The saturation field of the spin-(2, ½) Heisenberg chain with single-ion anisotropy

Each cell n ∈ ℤ has spins aₙ and bₙ of lengths 2 and ½ (ħ = 1), and

H = H₀ − h Sᶻ_total, with H₀ = Σₙ [−aₙ·bₙ − bₙ·aₙ₊₁ + 2 (aᶻₙ)²].

Bracket h_sat, the least h at which the polarized state is a ground state.

Bounds are rounded outwards (lower ones down, upper ones up), but values after ≈ are rounded to the nearest.

The polarized state has ⟨H₀⟩ = −2 × 1 + 2 × 4 = 6 per cell. A magnon (one spin lowered by a step) of momentum k costs an eigenvalue of h + T, where the Hermitian matrix T has

T_aa = −5, T_bb = 4, T_ab = −(1 + e^(−ik)).

With u = cos k, det(h + T) = h² − h − 2u − 22. This is h² − h − 24 at k = 0 and (h − 5)(h + 4) at k = π. Over all k, the largest root in h occurs at k = 0. Below it a magnon lowers the energy, so h_sat ≥ h₁ = (1 + √97)/2 ≈ 5.424429.

For each spin let ν = s − Sᶻ and β = S⁺/√(2s). Then, summing the quadratic form over sites, H = const + β†(h + T)β + V, with

V = Σₙ [−ν(aₙ)ν(bₙ) − ν(bₙ)ν(aₙ₊₁) + (h + 3) ν(aₙ)(ν(aₙ) − 1)/4].

Magnons attract through ν(aₙ)ν(bₙ) and ν(bₙ)ν(aₙ₊₁), so h₁ might not suffice.

From above, H is the sum of the translates of

K = −a₂·b₂ − b₁·a₂ + 2 (aᶻ₂)² − h[aᶻ₂ + (1/2) (bᶻ₁ + bᶻ₂)],

whose polarized state lies below all its states with 1, 2, 3 and 4 magnons beyond h ≈ 5.42443, 3.921, 3.000 and 2.265 respectively (no larger number needs more than the highest of these), so h_sat ≤ 5.42443.

So 5.42442 ≤ h_sat ≤ 5.42443, which is within 0.00001 of h₁.

With coupling g on (aᶻₙ)², the cluster b₁…b₃ confirms each h₁ as h_sat to 0.00001:

g | h₁ | reached at
0.5 | (−7 + √145)/4 ≈ 1.2604 | k = 0
1 | −1 + √13 ≈ 2.6056 | k = 0
3 | 2 + 2√10 ≈ 8.3246 | k = 0
4 | (7 + √241)/2 ≈ 11.2621 | k = 0
6 | (13 + √457)/2 ≈ 17.1888 | k = 0